Slowest relaxation of a stirred mixture of 4 species

N particles react by
2A ⇌ A + B, k = 2 forward, 2 back
2A ⇌ 2C, k = 1 forward, 1 back
A + C ⇌ 2D, k = 9 forward, 1 back
2B ⇌ B + D, k = 6 forward, 2 back
2B ⇌ C + D, k = 6 forward, 2 back
2B ⇌ 2D, k = 9 forward, 1 back
at rates k·nn′/N, or k·n(n − 1)/N for like reactants. Bound the master equation's least nonzero decay rate Δ, over all compositions, as N → ∞.

All bounds are rounded outwards (lower ones down, upper ones up). The percentage width comes from the printed bounds.

Write dp/dt = −Hp/N. Detailed balance holds at A:B:C:D = 1:1:1:3, so H is similar to a sum of positive terms hᵢⱼ, one for each pair of particles. Two particles: H = [[6,−2,−2], [−4,2,0], [−2,0,2]] on AA,AB,CC; H = [[9,0,0,0,−2], [0,42,−2,−2,−2], [0,−12,2,0,0], [0,−12,0,2,0], [−9,−18,0,0,4]] on AC,BB,BD,CD,DD; and H = 0 on any other pair. So a pair term has norm at most 44.052.

Upper bounds. The fractions obey a′ = −4a² + 2ab − 9ac + 2c² + d², b′ = 2a² − 2ab − 36b² + 2bd + 4cd + 2d², c′ = 2a² − 9ac + 6b² − 2c² − 2cd + d², d′ = 18ac + 30b² − 2bd − 2cd − 4d². Near an equilibrium, linear observables are eigenfunctions up to an error of order 1/√N, so each nonzero eigenvalue x of the linearized dynamics is at least Δ. Its matrix is minus the Jacobian. For example, by composition A:B:C:D,
1:1:1:3 has [[15,−2,5,−6], [−2,68,−12,−18], [5,−12,19,−4], [−18,−54,−12,28]]/6, x(9x³ − 195x² + 1038x − 1307) = 0, so Δ ≤ 1.843.

Lower bounds. H² sums products of pair terms that coincide (≥ 0), share one particle (T) or are disjoint (R ≥ 0). If T + tR ≥ κH for n particles and some fixed t, averaging over the n-subsets of N particles gives T + tR(n − 3)/(N − 3) ≥ κH(N − 2)/(n − 2). For large N the left side is at most H², so Δ ≥ κ/(n − 2).

Lower bounds on Δ as n grows. Knabe's version uses only the n-particle gap ε and the pair term's norm, and the other columns are κ/(n − 2):
n | largest matrix | gap ε of H ≥ | Knabe (ε − 44.052)/(n − 2) | t = 0 | t = 1 | t = 100 | seconds
3 | 20 | 1.007 | none | fails (≈ −9.5) | fails (≈ −9.5) | fails (≈ −9.5) | 0.02
4 | 35 | 2.551 | none | fails (≈ −4.1) | fails (≈ −1.8) | fails (≈ −0.37) | 0.02
5 | 56 | 4.436 | none | fails (≈ −1.7) | fails (≈ −0.39) | 1.74 | 0.03
7 | 120 | 8.59 | none | fails (≈ −0.31) | 0.580 | 1.809 | 0.06
10 | 286 | 14.67 | none | 0.292 | 1.10 | 1.826 | 0.4

So 1.826 ≤ Δ ≤ 1.843, a width of 0.92% of the upper bound. A worst state (uncertified) at n = 10, t = 100 has mean composition 21:15:19:45%, against 17:17:17:50% (100% in all before rounding) for the best equilibrium above.